Exactly solvable pieces for the spin-1/2 Heisenberg model on a modulated body-centred cubic lattice, J = (1, 3/4)

Spins 1/2 sit on an infinite body-centred cubic lattice with a periodic pattern of couplings. Its 3D cell has one site (A), and A(0,0,1) is A shifted by (0,0,1) cells. Each cell's four bonds form two symmetry classes:
class 1, J₁ = 1: A–A(0,0,1) (making chains)
class 2, J₂ = 3/4: A–A(1,0,0), A–A(0,1,0), A–A(1,1,1) (making a connected net)
H = Σ J Sᵢ·Sⱼ counts each bond once, with ħ = 1. Bound the ground-state energy per site, e.

Decimal bounds are rounded outwards (lower ones down, upper ones up). Gaps and percentages come from the printed numbers.

Let cₖ be the mean of ⟨S·S⟩ over class k. The classes have 1 and 3 bonds per site, so e = c₁ + (9/4)c₂. An operator inequality on a small piece, averaged over its symmetry copies, constrains c₁ and c₂ in any state. Minimizing e under such constraints gives a lower bound. A piece's sites are numbered as listed, and a sum of spins shares its letter with its quantum number.

Single bonds allow −3/4 ≤ c₁, c₂ ≤ 1/4, so e ≥ −39/16, with the optimum c = (−3/4, −3/4).

Stars.
(a) On the four-arm star {A, A(1,0,0), A(−1,0,0), A(0,0,1), A(0,0,−1)}, K = S₂+S₃+S₄+S₅ and T = S₁+K give S₁·K = (1/2)T(T+1) − (1/2)K(K+1) − 3/8, with minimum −3/2 at (K, T) = (2, 3/2) (next −1 at (1, 1/2), then 0 at (0, 1/2)). Its bonds 1–4, 1–5 (class 1) and 1–2, 1–3 (class 2) give 2c₁ + 2c₂ ≥ −3/2, which the last optimum's −3 violates.
(b) On the eight-arm star {A, A(1,0,0), A(−1,0,0), A(0,1,0), A(0,−1,0), A(0,0,1), A(0,0,−1), A(1,1,1), A(−1,−1,−1)}, K = S₂+…+S₉ and T = S₁+K give S₁·K = (1/2)T(T+1) − (1/2)K(K+1) − 3/8, with minimum −5/2 at (K, T) = (4, 7/2) (next −2 at (3, 5/2), then −3/2 at (2, 3/2)). Its bonds 1–6, 1–7 (class 1) and 1–2, 1–3, 1–4, 1–5, 1–8, 1–9 (class 2) give 2c₁ + 6c₂ ≥ −5/2, which the last optimum's −6 violates.
By (a) and (b), e = (3/16)(2c₁ + 2c₂) + (5/16)(2c₁ + 6c₂) ≥ −9/32 − 25/32 = −17/16, now at c = (−1/2, −1/4).

Complete multipartite pieces.
(c) On the complete bipartite graph of 2 + 3 sites {A, A(1,1,0), A(1,0,0), A(0,0,−1), A(1,1,1)}, K = S₁+S₂, L = S₃+S₄+S₅ and T = K+L give K·L = (1/2)T(T+1) − (1/2)L(L+1) − (1/2)K(K+1), with minimum −5/2 at (K, L, T) = (1, 3/2, 1/2) (next −1 at (1, 1/2, 1/2) and (1, 3/2, 3/2)). Its bonds 1–4, 2–5 (class 1) and 1–3, 1–5, 2–3, 2–4 (class 2) give 2c₁ + 4c₂ ≥ −5/2, which the last optimum's −2 satisfies.
They gain nothing, as c = (−1/2, −1/4) still satisfies all 5 inequalities kept for these pieces. The others aren't listed here.

Trial states give upper bounds.
Put A up, reversing with each step along the first, second or third axis. Then 1 of 1 and 3 of 3 bonds are antiparallel, so c = (−1/4, −1/4) and e ≤ −13/16 = −0.8125.
On each antiparallel bond, with i up and j down, now apply exp(−2iθ SˣᵢSʸⱼ), and write s = sin θ, u = cos θ. These gates commute, and a partner of spin S shortens a site's mean spin by u^(2S). Summing 2S over a site's partners gives m = 8. With g = uᵐ⁻¹, a gated bond's ⟨S·S⟩ is multiplied by gᵢgⱼ + s(gᵢ + gⱼ):
  c₁ = −(1/4)u¹⁴ − (1/2)su⁷
  c₂ = −(1/4)u¹⁴ − (1/2)su⁷
At s = 0.13, c ≈ (−0.28312, −0.28312) and e ≤ −0.9201.

Each row keeps the pieces above it, except in the last column. Gaps run from the exact fractions above to the −0.9201 of the gated state, relative to its magnitude.
pieces added | inequalities kept for these pieces (the strongest for each left side) | e ≥ | gap | e ≥ from these and single bonds
single bonds | 4 | −2.4375 | 165% | −2.4375
stars | 6 | −1.0625 | 15% | −1.0625
complete multipartite pieces | 5 | −1.0625 | 15% | −1.3125
The last column also rests on:
  2c₁ + 6c₂ ≥ −3, from equal weights on the complete bipartite graph of 2 + 4 sites {A, A(1,1,0), A(1,0,0), A(0,1,0), A(0,0,−1), A(1,1,1)}
  for complete multipartite pieces, e = (3/8)(2c₁ + 4c₂) + (1/8)(2c₁ + 6c₂) ≥ −15/16 − 3/8 = −21/16
Of the inequalities kept in all rows together, seven aren't printed above, as no bound in the table needs them.

So −1.0625 ≤ e ≤ −0.9201. The gated state leaves slack 0.3675 in (a) and 0.2350 in (b). Multiplied by 3/16 and 5/16, that is 48% and 52% of the gap of 0.1424. With e ≤ −0.9201, single bonds and the lettered inequalities force −0.614 ≤ c₁ ≤ 0.070; −0.440 ≤ c₂ ≤ −0.136.

Varying J₂ alone also uses:
  2c₁ ≥ −1, from equal weights on the two-arm star {A, A(0,0,1), A(0,0,−1)}
  6c₂ ≥ −2, from equal weights on the six-arm star {A, A(1,0,0), A(−1,0,0), A(0,1,0), A(0,−1,0), A(1,1,1), A(−1,−1,−1)}
The bound is then a broken line:
J₂ | optimal c | e ≥
0 to 1 | (−1/2, −1/4) | −1/2 − (3/4)J₂
1 to 2 | (−1/4, −1/3) | −1/4 − J₂